Casimir bounds for a Heisenberg magnet on a graph of eleven sites and 18 bonds

Site i has spin sᵢ and spin vector Sᵢ (ħ = 1). Enclose the lowest eigenvalue E₀ of
  (a) H = S₁·S₂ + S₁·S₃ + S₂·S₃ + S₂·S₄ + S₃·S₅ + S₃·S₆ + S₃·S₇ + S₄·S₈ + S₄·S₉ + S₅·S₆ + S₅·S₇ + S₆·S₇ + S₆·S₉ + S₆·S₁₀ + S₇·S₈ + S₇·S₁₁ + S₈·S₁₁ + S₉·S₁₀, with spin 2 on sites 1, 3, 6, 7, 10 and 11; 1 on sites 2, 8 and 9; 3/2 on sites 4 and 5
  (b) H = S₁·S₂ + S₁·S₃ + S₂·S₃ + S₂·S₄ + S₃·S₅ + S₃·S₆ + S₃·S₇ + S₄·S₈ + S₄·S₉ + S₅·S₆ + S₅·S₇ + S₆·S₇ + S₆·S₉ + S₆·S₁₀ + S₇·S₈ + S₇·S₁₁ + S₈·S₁₁ + S₉·S₁₀, with all spins 1/2

Bounds are rounded outwards (lower ones down, upper ones up). Percentages come from the rounded numbers as printed.

(a) Giving each term its own lowest eigenvalue, E₀ ≥ −75. Larger blocks can do better, and the addition of angular momenta solves some of them.

If the spins of two groups of sites add up to p ≥ q, the scalar product of their spin vectors is at least −q(p + 1). Allowing stars (a site with some of its neighbours), write H as the sum of the left sides in
  (1/2)S₁·(S₂ + S₃) ≥ −(1/2)·2·4 = −4
  (1/2)S₂·(S₁ + S₃ + S₄) ≥ −(1/2)·1·(13/2) = −13/4
  (1/2)S₃·(S₁ + S₂ + S₅ + S₆ + S₇) ≥ −(1/2)·2·(19/2) = −19/2
  (1/2)S₄·(S₂ + S₈ + S₉) ≥ −(1/2)·(3/2)·4 = −3
  (1/2)S₅·(S₃ + S₆ + S₇) ≥ −(1/2)·(3/2)·7 = −21/4
  (1/2)S₆·(S₃ + S₅ + S₇ + S₉ + S₁₀) ≥ −19/2
  (1/2)S₇·(S₃ + S₅ + S₆ + S₈ + S₁₁) ≥ −19/2
  (1/2)S₈·(S₄ + S₇ + S₁₁) ≥ −13/4
  (1/2)S₉·(S₄ + S₆ + S₁₀) ≥ −13/4
  (1/2)S₁₀·(S₆ + S₉) ≥ −4
  (1/2)S₁₁·(S₇ + S₈) ≥ −4
The shared terms add up: 1/2 + 1/2 = 1 for S₁·S₂, S₁·S₃, S₂·S₃, S₂·S₄, S₃·S₅, S₃·S₆, S₃·S₇, S₄·S₈, S₄·S₉, S₅·S₆, S₅·S₇, S₆·S₇, S₆·S₉, S₆·S₁₀, S₇·S₈, S₇·S₁₁, S₈·S₁₁, S₉·S₁₀. So E₀ ≥ −117/2 = −58.5.

Over all pairs of a group with total spin S, Σ Sᵢ·Sⱼ = [S(S+1) − Σ sᵢ(sᵢ+1)]/2. Allowing fully connected groups, write H as the sum of the left sides in
  S₄·(S₂ + S₈ + S₉) ≥ −(3/2)·4 = −6
  S₁·S₂ + S₁·S₃ + S₂·S₃ ≥ (0 − 2·6 − 2)/2 = −7
  S₃·S₅ + S₃·S₆ + S₃·S₇ + S₅·S₆ + S₅·S₇ + S₆·S₇ ≥ (3/4 − 3·6 − 15/4)/2 = −21/2
  S₆·S₉ + S₆·S₁₀ + S₉·S₁₀ ≥ −7
  S₇·S₈ + S₇·S₁₁ + S₈·S₁₁ ≥ −7
So E₀ ≥ −75/2 = −37.5. Allowing bipartite blocks (two groups with every bond between them) gains nothing.

For an upper bound, take the state with
  S₃ + S₁₁ (spin 4) and S₁ + S₇ (spin 4) coupled to spin 0, with scalar product −20
  S₄ and S₂ + S₈ + S₉ (spin 3) coupled to spin 3/2 up, with scalar product −6 and ⟨S₂ᶻ⟩ = ⟨S₈ᶻ⟩ = ⟨S₉ᶻ⟩ = 4/5, ⟨S₄ᶻ⟩ = −9/10
  S₅ + S₁₀ (spin 7/2) and S₆ coupled to spin 3/2 down, with scalar product −9 and ⟨S₅ᶻ⟩ = −81/70, ⟨S₆ᶻ⟩ = 6/5, ⟨S₁₀ᶻ⟩ = −54/35
In a group of sites at its largest spin p, Sᵢ acts as sᵢ/p times the group's spin, and an inner bond gives sᵢsⱼ. The moments follow from a rule: if spins p and q are coupled to total spin S with Sᶻ = S, the first has the mean z component [S(S+1) + p(p+1) − q(q+1)]/(2S + 2). A bond between separate factors of the state gives ⟨Sᵢᶻ⟩⟨Sⱼᶻ⟩. This gives ⟨H⟩ = −5 − 2 − 5 − 2 − 2 − 27/7 + (6/5)·(4/5) − 36/7 − 5 + (4/5)·(−54/35) = −5298/175 ≤ −30.2742.

Hence −37.5 ≤ E₀ ≤ −30.2742, a gap of 24% of the trial energy's depth below the spectrum's mean (at 0).

(b) Term by term, E₀ ≥ −27/2.

Allowing stars, write H as the sum of the left sides in
  (1/2)S₁·(S₂ + S₃) ≥ −(1/2)·(1/2)·2 = −1/2
  (1/2)S₂·(S₁ + S₃ + S₄) ≥ −(1/2)·(1/2)·(5/2) = −5/8
  (1/2)S₃·(S₁ + S₂ + S₅ + S₆ + S₇) ≥ −(1/2)·(1/2)·(7/2) = −7/8
  (1/2)S₄·(S₂ + S₈ + S₉) ≥ −5/8
  (1/2)S₅·(S₃ + S₆ + S₇) ≥ −5/8
  (1/2)S₆·(S₃ + S₅ + S₇ + S₉ + S₁₀) ≥ −7/8
  (1/2)S₇·(S₃ + S₅ + S₆ + S₈ + S₁₁) ≥ −7/8
  (1/2)S₈·(S₄ + S₇ + S₁₁) ≥ −5/8
  (1/2)S₉·(S₄ + S₆ + S₁₀) ≥ −5/8
  (1/2)S₁₀·(S₆ + S₉) ≥ −1/2
  (1/2)S₁₁·(S₇ + S₈) ≥ −1/2
Here 1/2 + 1/2 = 1 for S₁·S₂, S₁·S₃, S₂·S₃, S₂·S₄, S₃·S₅, S₃·S₆, S₃·S₇, S₄·S₈, S₄·S₉, S₅·S₆, S₅·S₇, S₆·S₇, S₆·S₉, S₆·S₁₀, S₇·S₈, S₇·S₁₁, S₈·S₁₁, S₉·S₁₀. So E₀ ≥ −29/4 = −7.25.

Allowing fully connected groups, write H as the sum of the left sides in
  S₄·(S₂ + S₈ + S₉) ≥ −(1/2)·(5/2) = −5/4
  S₁·S₂ + S₁·S₃ + S₂·S₃ ≥ (3/4 − 3·(3/4))/2 = −3/4
  S₃·S₅ + S₃·S₆ + S₃·S₇ + S₅·S₆ + S₅·S₇ + S₆·S₇ ≥ (0 − 4·(3/4))/2 = −3/2
  S₆·S₉ + S₆·S₁₀ + S₉·S₁₀ ≥ −3/4
  S₇·S₈ + S₇·S₁₁ + S₈·S₁₁ ≥ −3/4
So E₀ ≥ −5. Allowing bipartite blocks gains nothing.

For an upper bound, take the state with
  S₄ + S₁₀ (spin 1) and S₉ coupled to spin 1/2 up, with scalar product −1 and ⟨S₄ᶻ⟩ = ⟨S₁₀ᶻ⟩ = 1/3, ⟨S₉ᶻ⟩ = −1/6
  the singlets S₁·S₂ = S₃·S₆ = S₅·S₇ = S₈·S₁₁ = −3/4
This gives ⟨H⟩ = −3/4 − 3/4 − 1/2 − 3/4 − 3/4 − 1/2 = −4.

Hence −5 ≤ E₀ ≤ −4, a gap of 25% of the trial energy's depth below the spectrum's mean (at 0). Numerically (uncertified) E₀ ≈ −4.4828, so the lower bound has 52% of the slack.